Building the Kantorovich potential of four electrons on 8 sites of a body-centred cubic lattice

A finite lattice model has four electrons, at most one per site. With coordinates in units of 1/√3, the sites are A (0,2,0), B (1,1,1), C (2,0,2), D (0,2,2), E (2,2,2), F (1,1,3), G (2,0,4), H (2,2,4). The screened pair energy 120 exp(−r/3)/r is rounded to w = 86, 71, 43, 33, 31, 20, 17 at squared distances r² = 1, 4/3, 8/3, 11/3, 4, 20/3, 8. The mean occupations are ρ = A 0.7, B 0.7, C 0.8, D 0.4, E 0.3, F 0.4, G 0.5, H 0.2. A plan is a mixture of configurations (lists of occupied sites) with these means, and V is the least mean repulsion of any plan. No quantum state with these occupations has less.

The pair energies are
   B  C  D  E  F  G  H
A 86 31 71 43 33 17 20
B    86 86 86 71 33 33
C       43 71 86 71 43
D          71 86 31 43
E             86 43 71
F                86 86
G                   71

Given any potential u on the sites, call a configuration's repulsion minus its sum of u its net energy. If c is the lowest of the 70 net energies, averaging gives V ≥ c + Σ u_i ρ_i. Start from the Hartree potential Σ_{j≠i} w_ij ρ_j, rounded: u = A 152, B 241, C 199, D 224, E 246, F 262, G 166, H 180. The lowest is BDEG, with c = 350 − 241 − 224 − 246 − 166 = −527, so V ≥ −527 + 821.5 = 294.5.

If every lowest configuration has at most k electrons in a set S, but ρ(S) > k, raising u on S by δ gains δ(ρ(S) − k), until a fuller configuration ties. Each step scans many sets for an S with a large gain. It lists the configurations that are lowest, then one that ties with them soonest and its present net energy. A site written twice counts double, and is raised by 2δ.
1. S = ABCG has ρ = 2.7 but gets 2 from BDEG. ABEG has 3 there, at 308 − 152 − 241 − 246 − 166 = −497, so δ = 30. Now u = (182, 271, 229, 224, 246, 262, 196, 180), c = −587, V ≥ 315.5.
2. S = CDF has ρ = 1.6 but gets at most 1 from ABEG, BDEG. BCDG has 2 there, at 350 − 271 − 229 − 224 − 196 = −570, so δ = 17. Now u = (182, 271, 246, 241, 246, 279, 196, 180), c = −604, V ≥ 325.7.
3. S = ABC has ρ = 2.2 but gets at most 2 from BCDG, BCDH, BDEG. ABCF has 3 there, at 393 − 182 − 271 − 246 − 279 = −585, so δ = 19. Now u = (201, 290, 265, 241, 246, 279, 196, 180), c = −642, V ≥ 329.5.
4. S = ABDE has ρ = 2.1 but gets 2 from ABCF, BCDG, BCDH. ABEG has 3 there, at 308 − 201 − 290 − 246 − 196 = −625, so δ = 17. Now u = (218, 307, 265, 258, 263, 279, 196, 180), c = −676, V ≥ 331.2.
5. S = ACGH has ρ = 2.2 but gets 2 from ABCF, ABEG, BCDG, BCDH. ACDG has 3 there, at 264 − 218 − 265 − 258 − 196 = −673, so δ = 3. Now u = (221, 307, 268, 258, 263, 279, 199, 183), c = −682, V ≥ 331.8.
6. S = FGH has ρ = 1.1 but gets 1 from ABCF, ABEG, ACDG, BCDG, BCDH. ABFG has 2 there, at 326 − 221 − 307 − 279 − 199 = −680, so δ = 2. Now u = (221, 307, 268, 258, 263, 281, 201, 185), c = −684, V ≥ 332.
7. S = CEFGH has ρ = 2.2 but gets 2 from ABCF, ABEG, ABFG, ACDG, BCDG, BCDH. ACEF has 3 there, at 350 − 221 − 268 − 263 − 281 = −683, so δ = 1. Now u = (221, 307, 269, 258, 264, 282, 202, 186), c = −686, V ≥ 332.2.
8. S = ABCCEFGGHH has ρ = 5.1 but gets 5 from ABCF, ABEG, ABFG, ACDG, ACEF, BCDG, BCDH. ABCH has 6 there, at 299 − 221 − 307 − 269 − 186 = −684, so δ = 2. Now u = (223, 309, 273, 258, 266, 284, 206, 190), c = −696, V ≥ 332.4.

The lowest configurations can now be mixed into ρ, and such a plan attains the bound:
probability | configuration | repulsion | sum of u
0.2 | ACEF | 31 + 43 + 33 + 71 + 86 + 86 = 350 | 1046
0.2 | BCDG | 86 + 86 + 33 + 43 + 71 + 31 = 350 | 1046
0.1 | ABCF | 86 + 31 + 33 + 86 + 71 + 86 = 393 | 1089
0.1 | ABCH | 86 + 31 + 20 + 86 + 33 + 43 = 299 | 995
0.1 | ABEG | 86 + 43 + 17 + 86 + 33 + 43 = 308 | 1004
0.1 | ABFG | 86 + 33 + 17 + 71 + 33 + 86 = 326 | 1022
0.1 | ACDG | 31 + 71 + 17 + 43 + 71 + 31 = 264 | 960
0.1 | BCDH | 86 + 86 + 33 + 43 + 43 + 43 = 334 | 1030
Hence V = 0.2·350 + 0.2·350 + 0.1·393 + 0.1·299 + 0.1·308 + 0.1·326 + 0.1·264 + 0.1·334 = 332.4, which is 78.08 below the mean field, Σ_{i<j} w_ij ρ_i ρ_j = 410.48. Relative to that 78.08, the gap was 49% initially, 8.6% after step 2, 1.5% after step 4, 0.51% after step 6 and 0.26% after step 7.

Since c doesn't depend on ρ, the same u is a tangent bound for every other density:
charge moved | tangent bound | exact | an optimal plan
0.1 from E to A | 332.4 − 0.1·43 = 328.1 | 328.1 | 0.2 ABCF + 0.2 ACDG + 0.1 ABCH + 0.1 ABEG + 0.1 ABFG + 0.1 ACEF + 0.1 BCDG + 0.1 BCDH
0.2 from C to A | 332.4 − 0.2·50 = 322.4 | 323.3 | 0.2 ABCF + 0.2 ABEG + 0.2 ABFG + 0.1 ACDE + 0.1 ACDG + 0.1 ACDH + 0.1 BCDH
0.2 from D to B | 332.4 + 0.2·51 = 342.6 | 345.8 | 0.2 ABCF + 0.2 ABCH + 0.2 BCDG + 0.1 ABEG + 0.1 ABFG + 0.1 ACEF + 0.1 BCEG
0.6 from C to H | 332.4 − 0.6·83 = 282.6 | 302.4 | 0.3 ABFH + 0.3 BDGH + 0.1 ABEG + 0.1 ACDH + 0.1 ACEH + 0.1 AEFG